Ground-state phase diagram of the hard-core lattice gas on the fcc lattice

The infinite fcc lattice consists of the integer points (x, y, z) with x + y + z even, with metric R² = x² + y² + z². Each site has an occupation n = 0 or 1, and H = Σ V nᵢnⱼ − Σ μ nᵢ, counting each pair once, with couplings labelled by symmetry class. No two particles may form a pair of class 1.

class | R² | example | pairs per site
1 | 2 | (0,0,0) to (1,1,0) | 6
3 | 6 | (0,0,0) to (2,1,1) | 12
4 | 8 | (0,0,0) to (2,2,0) | 6

Bound the ground-state energy per site, E₀, for all real V₃, V₄ and μ.

With spatial averages θ = ⟨n⟩ and P = ⟨nᵢnⱼ⟩, the energy per site is E = −μθ + 12V₃P₃ + 6V₄P₄. An inequality that holds in every state of a small cluster can be averaged over all the cluster's symmetry images. That makes it a linear constraint on these moments in any configuration, periodic or not. Below, a, b, c, … are the values on a cluster's sites, in order, and brackets give the classes of their pairs.

On the tetrahedron a (0,−1,−1), b (2,0,0), c (1,1,0), d (1,0,1) [bc, bd, cd excluded; ab, ac, ad in class 3], the integer N = b+c+d−a has ⟨N⟩ = 2θ and ⟨N²⟩ = 4θ − 6P₃, so N(N−1) ≥ 0 gives L₁ = θ − 3P₃ ≥ 0.
On the tetrahedron a (0,0,0), b (2,2,0), c (1,0,1), d (0,1,1) [ac, ad, cd excluded; bc, bd in 3; ab in 4], N = a−b+c+d has ⟨N⟩ = 2θ and ⟨N²⟩ = 4θ − 4P₃ − 2P₄, so N(N−1) ≥ 0 gives L₂ = θ − 2P₃ − P₄ ≥ 0.
On the centred hexagon a (0,1,−1), b (1,2,−1), c (0,0,0), d (1,1,0), e (2,2,0), f (1,0,1), g (2,1,1) [ab, ac, ad, bd, be, cd, cf, de, df, dg, eg, fg excluded; ae, af, bc, bg, cg, ef in 3; ag, bf, ce in 4], N = a+b+c+d+e+f+g has ⟨N⟩ = 7θ and ⟨N²⟩ = 7θ + 12P₃ + 6P₄, so (N−1)(N−2) ≥ 0 gives L₃ = 1 − 7θ + 6P₃ + 3P₄ ≥ 0.
On a (0,0,0), b (2,0,0), c (1,1,0), d (0,2,0), e (1,0,1), f (0,1,1), g (2,1,1), k (1,2,1), l (0,0,2), m (1,1,2), o (2,2,2), add these lines, whose means follow the arrows:
  a − (b + c + d + e + f + g + k + l + m + o) → −9θ
  bf + bk + bm + cl + co + de + dg + dm + eo + fo + gl + kl → 12P₃
  2(bd + bl + dl) + bo + do + lo → 9P₄
  cm + ek + fg − (ab + ad + al) → 0, in a further class 2, with R² = 4
Over 71 allowed states the least sum is −1, so L₄ = 1 − 9θ + 12P₃ + 9P₄ ≥ 0.

These, with the obvious P₃ ≥ 0 and P₄ ≥ 0, enclose a polytope with 6 vertices. As E is linear, its least value at a vertex bounds E₀ from below.

vertex | k with Lₖ = 0 | θ | P₃ | P₄ | E
I | 1, 2 | 0 | 0 | 0 | 0
II | 1, 2, 3 | 1/4 | 1/12 | 1/12 | (4V₃ + 2V₄ − μ)/4
III | 2, 3 | 1/4 | 0 | 1/4 | (6V₄ − μ)/4
IV | 1, 3, 4 | 1/5 | 1/15 | 0 | (4V₃ − μ)/5
V | 3, 4 | 1/6 | 0 | 1/18 | (2V₄ − μ)/6
VI | 4 | 1/9 | 0 | 0 | −μ/9

Periodic structures realize these:
I: the empty lattice.
II: particles only where 2x + z ≡ 0 mod 4 (4-site cell, D0₂₂ order).
III: particles only at (0,0,0), with periods (2,0,0), (0,2,0), (0,0,2) (4-site cell, L1₂ order).
IV: particles only where 2x + z ≡ 0 mod 5 (5-site cell, D1ₐ order).
V: particles only where 3x + z ≡ 0 mod 6 (6-site cell, space group Cmmm).
VI: particles only at (0,0,0), with periods (2,0,0), (1,3,0), (1,0,3) (9-site cell, space group I4/mmm).

As all 6 are realized, the bound is always exact. A realized vertex is a ground state wherever no adjacent vertex (in brackets) is lower:
I: 4V₃ + 2V₄ ≥ μ (II), 6V₄ ≥ μ (III), 4V₃ ≥ μ (IV), μ ≤ 0 (VI).
II: μ ≥ 4V₃ + 2V₄ (I), V₄ ≥ V₃ (III), μ ≥ 4V₃ + 10V₄ (IV).
III: μ ≥ 6V₄ (I), V₃ ≥ V₄ (II), μ ≥ 14V₄ (V).
IV: μ ≥ 4V₃ (I), 4V₃ + 10V₄ ≥ μ (II), 10V₄ + μ ≥ 24V₃ (V), μ ≥ 9V₃ (VI).
V: 14V₄ ≥ μ (III), 24V₃ ≥ 10V₄ + μ (IV), μ ≥ 6V₄ (VI).
VI: μ ≥ 0 (I), 9V₃ ≥ μ (IV), 6V₄ ≥ μ (V).

The last table starts from the box in which each moment has its own range, and admits the Lₖ by cluster size. It counts the region's vertices and those that a structure realizes. The searches whose results were kept took 0.1 s, with candidate clusters and inequalities already listed.

inequalities | vertices | realized | relative volume
none | 8 | 1 | 1640
up to 4 sites | 5 | 1 | 122
up to 7 sites | 5 | 4 | 1.03
up to 11 sites | 6 | 6 | 1.00